Pair creation of bosons on a bow tie

The a are boson annihilation operators. Enclose the lowest eigenvalue E₀ of
  (a) H = 9a₁†a₁ + 9a₂†a₂ + 7a₃†a₃ + 9a₄†a₄ + 9a₅†a₅ + (2a₁a₂ + 2a₁a₃ + 2a₂a₃ + 2a₃a₄ + 2a₃a₅ + 2a₄a₅ + h.c.)
  (b) H = 9a₁†a₁ + 9a₂†a₂ + 18a₃†a₃ + 18a₄†a₄ + 18a₅†a₅ + (4a₁a₂ + 3a₁a₃ + 3a₂a₃ + 2a₃a₄ + 2a₃a₅ + 4a₄a₅ + h.c.)
  (c) H = 13a₁†a₁ + 13a₂†a₂ + 12a₃†a₃ + 13a₄†a₄ + 13a₅†a₅ + (a₁a₂ + 4a₁a₃ + 4a₂a₃ + 4a₃a₄ + 4a₃a₅ + a₄a₅ + h.c.)

Bounds are rounded outwards (lower ones down, upper ones up). Percentages come from the rounded numbers as printed.

(a) Write |A|² for A†A, and share each pair term between the squares of its two sites:
  |8a₁ + a₂† + a₃†|² = 2 + 64a₁†a₁ + a₂†a₂ + a₃†a₃ + (8a₁a₂ + 8a₁a₃ + a₃†a₂ + h.c.)
  |a₁† + 8a₂ + a₃†|² = 2 + a₁†a₁ + 64a₂†a₂ + a₃†a₃ + (8a₁a₂ + a₃†a₁ + 8a₂a₃ + h.c.)
  |a₁† + a₂† + 6a₃ + a₄† + a₅†|² = 4 + a₁†a₁ + a₂†a₂ + 36a₃†a₃ + a₄†a₄ + a₅†a₅ + (a₂†a₁ + 6a₁a₃ + a₄†a₁ + a₅†a₁ + 6a₂a₃ + a₄†a₂ + a₅†a₂ + 6a₃a₄ + 6a₃a₅ + a₅†a₄ + h.c.)
  |a₃† + 8a₄ + a₅†|² = 2 + a₃†a₃ + 64a₄†a₄ + a₅†a₅ + (8a₃a₄ + a₅†a₃ + 8a₄a₅ + h.c.)
  |a₃† + a₄† + 8a₅|² = 2 + a₃†a₃ + a₄†a₄ + 64a₅†a₅ + (a₄†a₃ + 8a₃a₅ + 8a₄a₅ + h.c.)
Subtracting these from H with weights 1/8, 1/8, 1/6, 1/8, 1/8 leaves R, where
  24R = −40 + 17a₁†a₁ + 17a₂†a₂ + 12a₃†a₃ + 17a₄†a₄ + 17a₅†a₅ − (4a₂†a₁ + 3a₃†a₁ + 4a₄†a₁ + 4a₅†a₁ + 3a₃†a₂ + 4a₄†a₂ + 4a₅†a₂ + 3a₄†a₃ + 3a₅†a₃ + 4a₅†a₄ + h.c.).
Its quadratic part is diagonally dominant, hence nonnegative, so E₀ ≥ −5/3 ≥ −1.6667.

For an upper bound, take (9 − a₁†a₂† − a₁†a₃† − a₂†a₃† − a₃†a₄† − a₃†a₅† − a₄†a₅†)|0⟩. With amplitudes v₀ and vᵢⱼ, pair couplings g and frequencies ω, the energy is 2v₀Σ gᵢⱼvᵢⱼ + Σ (ωᵢ + ωⱼ)vᵢⱼ² over the squared norm. So ⟨H⟩ = [18·(−12) + 18 + 16 + 16 + 16 + 16 + 18]/87 = −4/3 ≤ −1.3333.

Hence −1.6667 ≤ E₀ ≤ −1.3333, a gap of 25% of the trial energy's depth below the vacuum (at 0). Numerically (uncertified) E₀ ≈ −1.5601, so the upper bound has 68% of the slack.

(b) Take
  |7a₁ + 2a₂† + a₃†|² = 5 + 49a₁†a₁ + 4a₂†a₂ + a₃†a₃ + (14a₁a₂ + 7a₁a₃ + 2a₃†a₂ + h.c.)
  |2a₁† + 7a₂ + a₃†|² = 5 + 4a₁†a₁ + 49a₂†a₂ + a₃†a₃ + (14a₁a₂ + 2a₃†a₁ + 7a₂a₃ + h.c.)
  |2a₁† + 2a₂† + 17a₃ + a₄† + a₅†|² = 10 + 4a₁†a₁ + 4a₂†a₂ + 289a₃†a₃ + a₄†a₄ + a₅†a₅ + (4a₂†a₁ + 34a₁a₃ + 2a₄†a₁ + 2a₅†a₁ + 34a₂a₃ + 2a₄†a₂ + 2a₅†a₂ + 17a₃a₄ + 17a₃a₅ + a₅†a₄ + h.c.)
  |a₃† + 17a₄ + 2a₅†|² = 5 + a₃†a₃ + 289a₄†a₄ + 4a₅†a₅ + (17a₃a₄ + 2a₅†a₃ + 34a₄a₅ + h.c.)
  |a₃† + 2a₄† + 17a₅|² = 5 + a₃†a₃ + 4a₄†a₄ + 289a₅†a₅ + (2a₄†a₃ + 17a₃a₅ + 34a₄a₅ + h.c.)
Subtracting these from H with weights 1/7, 1/7, 1/17, 1/17, 1/17 leaves R, where
  119R = −310 + 142a₁†a₁ + 142a₂†a₂ + 71a₃†a₃ + 84a₄†a₄ + 84a₅†a₅ − (28a₂†a₁ + 34a₃†a₁ + 14a₄†a₁ + 14a₅†a₁ + 34a₃†a₂ + 14a₄†a₂ + 14a₅†a₂ + 14a₄†a₃ + 14a₅†a₃ + 7a₅†a₄ + h.c.).
The quadratic part of 119R is (7/12)|−2a₁ − 2a₂ − 2a₃ + 12a₄ − a₅|² + (91/132)|−2a₁ − 2a₂ − 2a₃ + 11a₅|² + (1/319)|−86a₁ − 86a₂ + 145a₃|² + (34/2813)|97a₁ − 48a₂|² + (8330/97)|a₂|², so E₀ ≥ −310/119 ≥ −2.6051.

For an upper bound, take (16 − 3a₁†a₂† − 2a₁†a₃† − 2a₂†a₃† − a₃†a₄† − a₃†a₅† − 2a₄†a₅†)|0⟩. So ⟨H⟩ = [32·(−36) + 18·9 + 27·4 + 27·4 + 36 + 36 + 36·4]/279 = −2.

Hence −2.6051 ≤ E₀ ≤ −2, a gap of 30% of the trial energy's depth below the vacuum (at 0). Numerically E₀ ≈ −2.3906, so the upper bound has 65% of the slack.

(c) Take
  |22a₁ + a₂† + 4a₃†|² = 17 + 484a₁†a₁ + a₂†a₂ + 16a₃†a₃ + (22a₁a₂ + 88a₁a₃ + 4a₃†a₂ + h.c.)
  |a₁† + 22a₂ + 4a₃†|² = 17 + a₁†a₁ + 484a₂†a₂ + 16a₃†a₃ + (22a₁a₂ + 4a₃†a₁ + 88a₂a₃ + h.c.)
  |a₁† + a₂† + 5a₃ + a₄† + a₅†|² = 4 + a₁†a₁ + a₂†a₂ + 25a₃†a₃ + a₄†a₄ + a₅†a₅ + (a₂†a₁ + 5a₁a₃ + a₄†a₁ + a₅†a₁ + 5a₂a₃ + a₄†a₂ + a₅†a₂ + 5a₃a₄ + 5a₃a₅ + a₅†a₄ + h.c.)
  |4a₃† + 22a₄ + a₅†|² = 17 + 16a₃†a₃ + 484a₄†a₄ + a₅†a₅ + (88a₃a₄ + 4a₅†a₃ + 22a₄a₅ + h.c.)
  |4a₃† + a₄† + 22a₅|² = 17 + 16a₃†a₃ + a₄†a₄ + 484a₅†a₅ + (4a₄†a₃ + 88a₃a₅ + 22a₄a₅ + h.c.)
Subtracting these from H with weights 1/44, 1/44, 2/5, 1/44, 1/44 leaves R, where
  220R = −692 + 347a₁†a₁ + 347a₂†a₂ + 120a₃†a₃ + 347a₄†a₄ + 347a₅†a₅ − (88a₂†a₁ + 20a₃†a₁ + 88a₄†a₁ + 88a₅†a₁ + 20a₃†a₂ + 88a₄†a₂ + 88a₅†a₂ + 20a₄†a₃ + 20a₅†a₃ + 88a₅†a₄ + h.c.).
Its quadratic part is diagonally dominant, hence nonnegative, so E₀ ≥ −173/55 ≥ −3.1455.

For an upper bound, take (7 − a₁†a₃† − a₂†a₃† − a₃†a₄† − a₃†a₅†)|0⟩. So ⟨H⟩ = [14·(−16) + 25 + 25 + 25 + 25]/53 = −124/53 ≤ −2.3396.

Hence −3.1455 ≤ E₀ ≤ −2.3396, a gap of 34% of the trial energy's depth below the vacuum (at 0). Numerically E₀ ≈ −2.9866, so the upper bound has 80% of the slack.